Zero-point energy of ¹³⁸Ba³⁵Cl from local energies

The ²Σ⁺ state of ¹³⁸Ba³⁵Cl, not rotating and with electron spin ignored, is modelled in cm⁻¹ on the whole line by

H = −0.8702 d²/dx² + V, V = 21800y² − 100y³ + 700y⁴, y = 1 − e⁻ˣ < 1.

Here x = 1.2(r − 2.709) for a bond length r in Å, and the reduced mass 27.895 u gives the kinetic coefficient K = 0.8702. V was fitted to CCSD(T)/def2-TZVPP energies from 2.46 to 3.05 Å (rms error 0.4 cm⁻¹ about its unrounded minimum) and made to keep a single well outside that range; the rounded numbers define H.

Enclose the lowest eigenvalue E₀, and test the spectroscopic formulas for ¹³⁸Ba³⁵Cl against it. All claims are about this model, not about experiment.

Bounds, including any figure marked "at least", are rounded outwards (lower ones down, upper ones up). Slacks and percentages come from the printed numbers.

Expanding, V = 21800(x² − 1.005x³ + 0.6223x⁴ + …). Perturbation theory then gives levels Y₀₀ + ωₑ(v + ½) − ωₑxₑ(v + ½)², with ωₑ = 2√(0.8702·21800) = 275.4658600, ωₑxₑ = 0.8343086 and Dunham's constant Y₀₀ = 0.0109733.

A Morse curve D(y − η)² has levels (2v + 1)√(KD)(1 − η) − K(v + ½)². With D = 21800.5 and η = 7×10⁻⁶, V minus that curve is about −1.068×10⁻⁶ + 0.3052y − 0.5y² − 100y³ + 700y⁴, which is at least −0.007 (lowest at y = −0.030). So

E₀ ≥ √(0.8702·21800.5)·0.999993 − 0.8702/4 − 0.007 ≥ 137.508.

For A = d/dx + W(y), H = K A†A + U with U = V − KW² + K(1 − y)dW/dy, so E₀ ≥ min U. A linear W repeats the Morse comparison. A term wy² in W would cancel the −100y³ at w ≈ −0.363, and keeps U bounded below for |w| < √(700/0.8702) = 28.4. Take

W = −0.5023 + 158.294y − 0.37y²,
U ≈ 137.5279 − 0.01031y − 4.273y² + 1.933y³ + 699.9y⁴.

U has minima 137.5216 at y = −0.056 and 137.5211 at y = 0.055, so E₀ ≥ 137.521. That removes 48% of the Morse bound's slack. It is still 0.014 under the best upper bound below, 137.5352735. In an uncertified grid solution the discarded K⟨A†A⟩ accounts for under 10⁻⁵ cm⁻¹, and the rest is the mean of U above the bound.

From above, take φ = exp(−157.8x − 158.3e⁻ˣ). Integrating by parts, 316.6⟨yⁿ⁺¹⟩ = (1 − n)⟨yⁿ⟩ + n⟨yⁿ⁻¹⟩, so ⟨y⟩ = 0.003159, ⟨y²⟩ = 0.00315855970, ⟨y³⟩ = 9.976×10⁻⁶ and ⟨y⁴⟩ = 2.98665×10⁻⁵. The kinetic energy is 0.8702·157.8/2, and

E₀ ≤ ⟨H⟩ ≈ 68.6587800 + 68.8566014 − 0.0009976 + 0.0209065, at most 137.535291.

The local energy Hφ/φ ≈ 137.535 − 6.246y² − 100y³ + 700y⁴ has variance σ² = 0.0082561. Also V ≥ 21800y² − 0.1, which puts E₁ above 411.1. Temple's inequality, E₀ ≥ ⟨H⟩ − σ²/(E₁ − ⟨H⟩), then lowers ⟨H⟩ by 0.0082561/(411.1 − 137.535291) ≈ 0.0000302, to E₀ ≥ 137.535260.

Now multiply φ by a polynomial F(y). Any positive ψ gives Barta's bound E₀ ≥ min Hψ/ψ, which is the factorization with W = −ψ′/ψ; a linear program chooses F for it. Temple's bound uses the F of lowest energy (Ritz's). Each slack is the distance below 137.5352735, relative to the anharmonic shift |E₀ − ωₑ/2| = 0.198.

degree ≤ | Barta | slack | Temple | slack | Ritz (upper) | time
0 | 137.40 | 68% | 137.535260 | 0.0068% | 137.535291 | 100 ms
2 | 137.508 | 14% | 137.5352642 | 0.0047% | 137.5352770 | 400 ms
4 | 137.522 | 6.7% | 137.5352734 | 5.1×10⁻⁵% | 137.5352735 | 500 ms
6 | 137.53516 | 0.057% | 137.5352734 | 5.1×10⁻⁵% | 137.5352735 | 600 ms
8 | 137.5352696 | 0.0020% | 137.5352734 | 5.1×10⁻⁵% | 137.5352735 | 1.3 s

Barta's certificate for degree ≤ 4 is F = 1 + 0.00236y + 0.004y² + 0.13y³ + 0.031y⁴. Its local energy dips to 137.5227 at y = −0.056 and 137.5228 at y = 0.052, while φ has an rms width of 0.056 in y. Sturm's theorem shows that neither F nor (H − 137.522)(Fφ)/φ has a root with y ≤ 1.

Barta's bound passes Temple's for φ alone at degree 8. For ¹³⁸Ba³⁵Cl the best enclosure is 137.5352734 ≤ E₀ ≤ 137.5352735 cm⁻¹. Hence ωₑ/2 = 137.733 is too high by at least 0.19, ωₑ/2 − ωₑxₑ/4 = 137.5244 is too low by at least 0.010 and ωₑ/2 − ωₑxₑ/4 + Y₀₀ = 137.5353262 is too high by at least 5.2×10⁻⁵.

Gaps and ratios use the printed bounds unless stated. Intermediate decimals and uncertified values are each rounded from full precision, but the tested formulas use the printed constants. The final lower bound is the table's at degree 4, and the worked certificates are lower rungs.